A waveguide of width 4 with one bulge

x | 0 | 6 | 9 | 15 | 19
ceiling | 4 | 5 | 5 | 8 | 4
floor | 0 | 0 | 0 | 0 | 0

Two hard walls run straight between these heights, and level beyond them. Bound the eigenvalues λₙ of −∇² below the continuum.

Bounds are rounded outwards (lower ones down, upper ones up), and all levels with the potential V are rounded down. Gaps and percentages come from the printed numbers.

The continuum's edge is π²/16 = 0.6168503. A cross-section of width w costs at least V = π²/w², so the lowest level of −f″ + Vf is a lower bound. Trial states f(x) times the local transverse ground state instead see W = V + (π²(a² + ab + b²)/3 + (a − b)²/4)/w², where a and b are the floor's and ceiling's slopes. So every level of −f″ + Wf is an upper bound (Born–Huang).

x | w | a, b | Ww²
0 to 6 | 4 to 5 | 0, 1/6 | 109π²/108 + 1/144 = 9.968
6 to 9 | 5 | 0, 0 | π² = 9.870
9 to 15 | 5 to 8 | 0, 1/2 | 13π²/12 + 1/16 = 10.75
15 to 19 | 8 to 4 | 0, −1 | 4π²/3 + 1/4 = 13.41

At the energy edge − κ², the solution that decays on the left starts with f′/f = κ. By Sturm, a level lies lower exactly if f has a node or ends with f′/f < −κ. In unit steps, integrate with each step's least V at κ = 0.61, and with its largest W at κ = 0.52. The integration carries unrounded values.

to x | w there | least V | f′/f | largest W | f′/f
1 | 25/6 | 0.568 | 0.582 | 0.623 | 0.524
2 | 13/3 | 0.526 | 0.547 | 0.574 | 0.495
3 | 9/2 | 0.487 | 0.512 | 0.531 | 0.456
4 | 14/3 | 0.453 | 0.478 | 0.492 | 0.415
5 | 29/6 | 0.422 | 0.445 | 0.458 | 0.373
6 | 5 | 0.395 | 0.413 | 0.427 | 0.331
7 | 5 | 0.395 | 0.399 | 0.395 | 0.285
8 | 5 | 0.395 | 0.393 | 0.395 | 0.260
9 | 5 | 0.395 | 0.390 | 0.395 | 0.245
10 | 11/2 | 0.326 | 0.340 | 0.430 | 0.264
11 | 6 | 0.274 | 0.276 | 0.356 | 0.216
12 | 13/2 | 0.234 | 0.207 | 0.299 | 0.137
13 | 7 | 0.201 | 0.135 | 0.255 | 0.037
14 | 15/2 | 0.175 | 0.056 | 0.219 | −0.092
15 | 8 | 0.154 | −0.035 | 0.191 | −0.283
16 | 7 | 0.154 | −0.133 | 0.274 | −0.504
17 | 6 | 0.201 | −0.205 | 0.372 | −0.956
18 | 5 | 0.274 | −0.220 | 0.536 | −7.7
19 | 4 | 0.395 | −0.098 | 0.838 | node

The first ends above −0.61 with no node, so no level is below 0.2447. The second has a node, so λ₁ ≤ 0.3465. These and finer steps give these levels, where with V only the first is a bound:

step | levels with V | with W
1 | 0.2567, 0.4234, 0.5265 | 0.3368, 0.4858, 0.6039
1/4 | 0.2708, 0.4381, 0.5416 | 0.3165, 0.4719, 0.5831
1/32 | 0.2754, 0.4424, 0.5464 | 0.3112, 0.4678, 0.5770

Cutting off a lead 1.5 widths down with a Robin wall of coefficient κ leaves a tail that costs at least its threshold minus κ². So λₙ is at least the smaller of that and the cut region's n-th level, which finite elements bound by Lehmann–Goerisch. The same functions, with tails that decay at the rate κ, give upper bounds. Binding is the edge minus the upper bound.

n | κ | lower | upper | binding/edge | gap/binding
1 | 0.5639 | 0.298706 | 0.298708 | 51.6% | 0.00063%
2 | 0.3979 | 0.458449 | 0.458451 | 25.7% | 0.0013%
3 | 0.2273 | 0.565165 | 0.565168 | 8.38% | 0.0058%

Neumann cuts at x = 0 and 19 leave level 4 at or above 0.6542, so exactly three levels lie below the edge. Of the binding energies of the first three, in steps of 1/32, V gives 107%, 110% and 136%, and W gives 96%, 94% and 77%.